A ground-state bootstrap for the compass ladder in a field

Each cell n ∈ ℤ has two spins ½, with Pauli matrices (Xₙ, Yₙ, Zₙ) and (X′ₙ, Y′ₙ, Z′ₙ), and

H = Σₙ [−XₙXₙ₊₁ − X′ₙX′ₙ₊₁ − ZₙZ′ₙ − 1.5 (Zₙ + Z′ₙ)].

Without a trial state, bound ⟨XₙXₙ₊₁⟩ and the energy per cell, e, in every translation-invariant ground state.

Bounds are rounded outwards (lower ones down, upper ones up). Widths and percentages come from the printed bounds.

A ground state is stationary and no local operator A can lower its energy, so ⟨[H, A]⟩ = 0 and ⟨A†[H, A]⟩ ≥ 0. For example,

[H, Xₙ] = 2i(−1.5Yₙ − YₙZ′ₙ),
[H, Zₙ] = 2i(Xₙ₋₁Yₙ + YₙXₙ₊₁),
[H, X′ₙ] = 2i(−1.5Y′ₙ − ZₙY′ₙ),
[H, Z′ₙ] = 2i(X′ₙ₋₁Y′ₙ + Y′ₙX′ₙ₊₁).

A semidefinite program over locally translation-invariant density matrices on five spins (ordered 1, 1′, 2, …) gives only ⟨XₙXₙ₊₁⟩ ≥ −1. Each line adds one equation, or the real part of one inequality, rescaled and with its strings translated to the origin. It was picked for its gain and brevity, from up to 12 violated ones tried at that step. Its value at the previous optimum and the program's new bound follow. Any last steps that gained almost nothing are left out.
- A = Z₁: ⟨X₁X₂⟩ ≥ 0 (was −1.00), and now ⟨XₙXₙ₊₁⟩ ≥ −0.001.
- A = X₁ + iY₁: ⟨3Z₁ − 2Z′₁ + 2Z₁Z′₁ + 2X₁X₂⟩ ≥ 3 (was 0.00), and still ⟨XₙXₙ₊₁⟩ ≥ −0.001.
- A = Y₁X₂: ⟨2Z₁ − 3X₁X₂ + 3Y₁Y₂ − 2X₁Z′₁X₂ + 2Y₁Y₂Z′₂ + 2X₁Z₂X₃⟩ = 0 (was 2.00), and now ⟨XₙXₙ₊₁⟩ ≥ 0.086.

Starting afresh from ⟨XₙXₙ₊₁⟩ ≤ 1:
- A = X₁Y₂: ⟨2Z₁ − 3X₁X₂ + 3Y₁Y₂ + 2Y₁Z′₁Y₂ − 2X₁X₂Z′₂ + 2X₁Z₂X₃⟩ = 0 (was −3.00), and now ⟨XₙXₙ₊₁⟩ ≤ 0.964.
- A = 2X′₁ + iY′₁: ⟨8Z₁ − 15Z′₁ − 10Z₁Z′₁ − 4X′₁X′₂⟩ ≤ −12 (was 18.07), and now ⟨XₙXₙ₊₁⟩ ≤ 0.845.
- A = X₁ + iY₁: ⟨3Z₁ − 2Z′₁ + 2Z₁Z′₁ + 2X₁X₂⟩ ≥ 3 (was 1.76), and now ⟨XₙXₙ₊₁⟩ ≤ 0.578.
- A = 2X₁X′₁ + iX₁Y′₁ + iY₁X′₁: ⟨6Z₁ + 6Z′₁ − 6Z₁Z′₁ + X₁X₂ + X′₁X′₂⟩ ≥ 6 (was 3.47), and now ⟨XₙXₙ₊₁⟩ ≤ 0.502.

Starting afresh from e ≤ 3.024:
- A = Y₁X′₁ + 3iY₁Y′₁: ⟨15Z₁ + 15Z′₁ − 9Z₁Z′₁ + 20X₁X₂ + 18X′₁X′₂ − 6X₁Z′₁X₂ − 6X₁X₂Z′₂⟩ ≥ 9 (was −55.40), and now e ≤ 1.106.
- A = 3X′₁X₂ + Y′₁Y₂: ⟨3Z₁ + 3Z′₁ + 10Z₁Z′₁ + X₁X₂ − 3Z₁Z₂ + X′₁X′₂ − 3Z′₁Z′₂⟩ ≥ 0 (was −13.90), and now e ≤ 0.439.
- A = 2X′₁X₂ + iX′₁Y₂ + iY′₁X₂: ⟨4Z₁ + 4Z′₁ + 6Z₁Z′₁ − 6Z′₁Z₂ + X₁X₂ + Z₁Z₂ + X′₁X′₂ + Z′₁Z′₂ − 2Z₁Z′₁Z₂ − 2Z′₁Z₂Z′₂⟩ ≥ 6 (was −9.08), and now e ≤ −0.311.

The state may be averaged over complex conjugation and over the Pauli strings that commute with H, which settles many equations. With the remaining ones that fit the window (for single strings A within it), and the inequalities of all A on k adjacent spins, the bounds are as follows. Widths are those of e, relative to the estimate |e| ≈ 4.20462 from the trial state below.

spins | k | equations | ⟨XₙXₙ₊₁⟩ | e | width / |e| | time
4 | 1 | 0 | −0.001 to 0.735 | −4.394 to −3.078 | 31% | 0.1 s
5 | 2 | 5 | 0.113 to 0.383 | −4.318 to −3.997 | 7.6% | 0.2 s
6 | 3 | 36 | 0.139 to 0.319 | −4.245 to −4.096 | 3.5% | 4 s

A matrix-product state of bond dimension 32 has ⟨XₙXₙ₊₁⟩ = 0.2096 and proves e ≤ −4.20462. On six spins:

conditions | ⟨XₙXₙ₊₁⟩
equations only | −0.950 to 0.932
equations, k = 1 | 0.100 to 0.424
equations, k = 2 | 0.114 to 0.358
equations, k = 3 | 0.139 to 0.319
e ≤ −4.20462 only | 0.113 to 0.426
equations, k = 3, e ≤ −4.20462 | 0.153 to 0.292

The interval from commutators, of width 0.180, is 1.7 times narrower than the one from the trial energy, of width 0.313. On six spins positivity alone gives e ≥ −4.245, and commutators add nothing to these digits. Without a trial state, the best bounds are 0.139 ≤ ⟨XₙXₙ₊₁⟩ ≤ 0.319 and −4.245 ≤ e ≤ −4.096. They come from the first table's row for six spins. The programs' certificates are not printed.